How small can Re¹³⁺ be?

The rhenium ion Re¹³⁺ has 62 electrons and a fixed nucleus, with H = Σᵢ(−½∇ᵢ² − 75/rᵢ) + W (continuum, nonrelativistic, atomic units), where W sums 1/rᵢⱼ over 1891 pairs. What do bounds on energies prove about ⟨Σrᵢ⟩, ⟨Σrᵢ²⟩ and ⟨Σ1/rᵢ²⟩ in an exact ground state, of energy E?

Bounds are rounded outwards (lower ones down, upper ones up), as are the two percentages that pin ⟨Σ1/rᵢ²⟩. The gap and percentages come from the printed numbers.

The Hartree–Fock determinant [Kr] 4d¹⁰ 4f¹⁴ 5s² ¹S gives E ≤ −15731. So for an observable A and any number t, a lower bound L on H + tA gives, in the ground state, t⟨A⟩ ≥ L − E ≥ L + 15731. Smearing the 62 electrons to Gaussians of width s lowers their repulsion, and their difference from a screening charge (charges q shaped like exp(−r²/a²)) has a positive Coulomb energy. Dropping that square gives Onsager's inequality W ≥ Σᵢu(rᵢ) − D, with u(r) = maxₛ[Σq erf(r/√(a² + s²))/r − 1/(√(2π)s)] and D = ΣΣqq′/√(π(a² + a′²)). That leaves independent electrons, whose lowest levels we add up. At t = 0, (q, a) = (1.8, 0.02), (6.7, 0.06), (17.7, 0.16), (35.3, 0.45) gives D ≤ 5693.38 (the unrounded sum of self-energies near 64.6, 298, 781, 1105 and cross terms near 215, 223, 159, 783, 588, 1476). At a few radii, with one term for each Gaussian and the smeared electron's self-energy last, adding the terms as rounded:

r | best s | u(r) | screened charge 75 − ru
0.01 | 0.014 | 79 + 122 + 124 + 88 − 28 = 385 | 71.2
0.03 | 0.019 | 53 + 112 + 123 + 88 − 21 = 355 | 64.4
0.1 | 0.039 | 18.0 + 63.8 + 107.9 + 86.8 − 10.2 = 266.3 | 48.4
0.3 | 0.093 | 6.0 + 22.3 + 57.7 + 75.8 − 4.3 = 157.5 | 27.8
1 | 0.34 | 1.80 + 6.70 + 17.70 + 34.87 − 1.17 = 59.90 | 15.1
3 | 1.3 | 0.60 + 2.23 + 5.89 + 11.74 − 0.31 = 20.15 | 14.6

Lower bounds on the filled levels of −½∇² − 75/r + u are 1s² −2443.17, 2s² −414.69, 2p⁶ −399.74, 3s² −103.53, 3p⁶ −96.26, 3d¹⁰ −82.33, 4s² −29.06, 4p⁶ −25.91, 4d¹⁰ −20.03, 4f¹⁴ −12.14, 5s² −11.47, so E ≥ −10328.86 − 5693.38 ≥ −16023. That gap, 292 or 1.9% of the upper bound's size, gets divided by t, so t can't be small, while a large t distorts the atom.

The virial theorem puts the kinetic energy at T ≤ 16023. Hardy's inequality gives ⟨Σ1/rᵢ²⟩ ≤ 8T ≤ 128184. Filling oscillator shells, 2 × 1.5 + 6 × 2.5 + 12 × 3.5 + 20 × 4.5 + 22 × 5.5 = 271, gives ⟨Σrᵢ²⟩ ≥ 271²/2T ≥ 2.2. Filling hydrogenic ones gives ⟨Σ1/rᵢ⟩ ≤ 2√((2/2 + 8/8 + 18/18 + 32/32 + 2/50)T) ≤ 509, so ⟨Σrᵢ⟩ ≥ 62²/509 ≥ 7.5. Adding tA to the one-electron potential, and refitting the screening, gives, around the best t:

A | t | L | ⟨A⟩
Σ1/rᵢ² | −0.02 | −16670 | ≤ 46950
Σ1/rᵢ² | −0.05 | −17936 | ≤ 44100
Σ1/rᵢ² | −0.1 | −22098 | ≤ 63670
Σ1/rᵢ² | 0.03 | −15234 | ≥ 16566
Σ1/rᵢ² | 0.07 | −14405 | ≥ 18942
Σ1/rᵢ² | 0.15 | −13186 | ≥ 16966
Σrᵢ | 70 | −14675 | ≥ 15.0
Σrᵢ | 150 | −13326 | ≥ 16.0
Σrᵢ | 300 | −11071 | ≥ 15.5
Σrᵢ² | 100 | −15209 | ≥ 5.2
Σrᵢ² | 200 | −14611 | ≥ 5.6
Σrᵢ² | 500 | −13199 | ≥ 5.0

With the term 200r², (q, a) = (1.4, 0.018), (5, 0.05), (12.2, 0.12), (43.5, 0.3) gives D ≤ 6979.93 and, per electron, the lower bounds 1s² −2406.91, 2s² −379.56, 2p⁶ −364.38, 3s² −67.90, 3p⁶ −60.79, 3d¹⁰ −47.25, 4s² 21.72, 4p⁶ 24.60, 4d¹⁰ 29.42, 4f¹⁴ 33.94, 5g² 70.66, so H + tA ≥ −7630.54 − 6979.93 ≥ −14611. Hence ⟨Σrᵢ²⟩ ≥ (−14611 + 15731)/200 ≥ 5.6. Compared with t = 0, this filling has 2 more in 5g, with 2 fewer in 5s.

With the term 150r, (q, a) = (1.7, 0.019), (5.5, 0.054), (14.2, 0.13), (40.6, 0.31) gives D ≤ 7028.63 and, per electron, the lower bounds 1s² −2397.66, 2s² −365.44, 2p⁶ −351.36, 3s² −45.93, 3p⁶ −39.38, 3d¹⁰ −27.21, 4s² 46.22, 4p⁶ 49.03, 4d¹⁰ 53.85, 4f¹⁴ 59.02, 5s² 93.02, so H + tA ≥ −6297.16 − 7028.63 ≥ −13326. Hence ⟨Σrᵢ⟩ ≥ (−13326 + 15731)/150 ≥ 16.0.

The term −0.05/r² lowers the effective l of s states to √(¼ − 0.1) − ½ = −0.11. Then (q, a) = (1.8, 0.017), (6.2, 0.055), (17.4, 0.15), (36, 0.44) gives D ≤ 5804.44 and, per electron, the lower bounds 1s² −3182.31, 2s² −487.21, 2p⁶ −416.17, 3s² −119.06, 3p⁶ −99.54, 3d¹⁰ −83.47, 4s² −32.92, 4p⁶ −26.69, 4d¹⁰ −20.29, 5s² −12.45, 4f¹⁴ −12.23, so H + tA ≥ −12131.12 − 5804.44 ≥ −17936. Hence ⟨Σ1/rᵢ²⟩ ≤ (−17936 + 15731)/(−0.05) ≤ 44100.

For comparison, per electron in the determinant's (not canonical) orbitals:

subshell | ⟨1/r²⟩ | ⟨r⟩ | ⟨r²⟩
1s | 11114 | 0.0202 | 0.000545
2s | 1238 | 0.0852 | 0.00850
2p | 413 | 0.0720 | 0.00628
3s | 278 | 0.216 | 0.0531
3p | 92.9 | 0.206 | 0.0490
3d | 53.8 | 0.181 | 0.0380
4s | 68.4 | 0.479 | 0.259
4p | 22.4 | 0.486 | 0.268
4d | 12.0 | 0.499 | 0.287
4f | 6.45 | 0.534 | 0.341
5s | 15.5 | 1.03 | 1.18
sum over all 62 | 29346 | 22.5 | 13.0

So ⟨Σ1/rᵢ²⟩, of which 1s supplies 76%, is pinned between 64% and 151% of the determinant's value. The bound on ⟨Σrᵢ⟩ reaches 71% (from T alone, 33%), and that on ⟨Σrᵢ²⟩, of which 4f supplies 37%, reaches 43% (from T alone, 17%). Neither gets an upper bound, since for t < 0 the energy is unbounded below.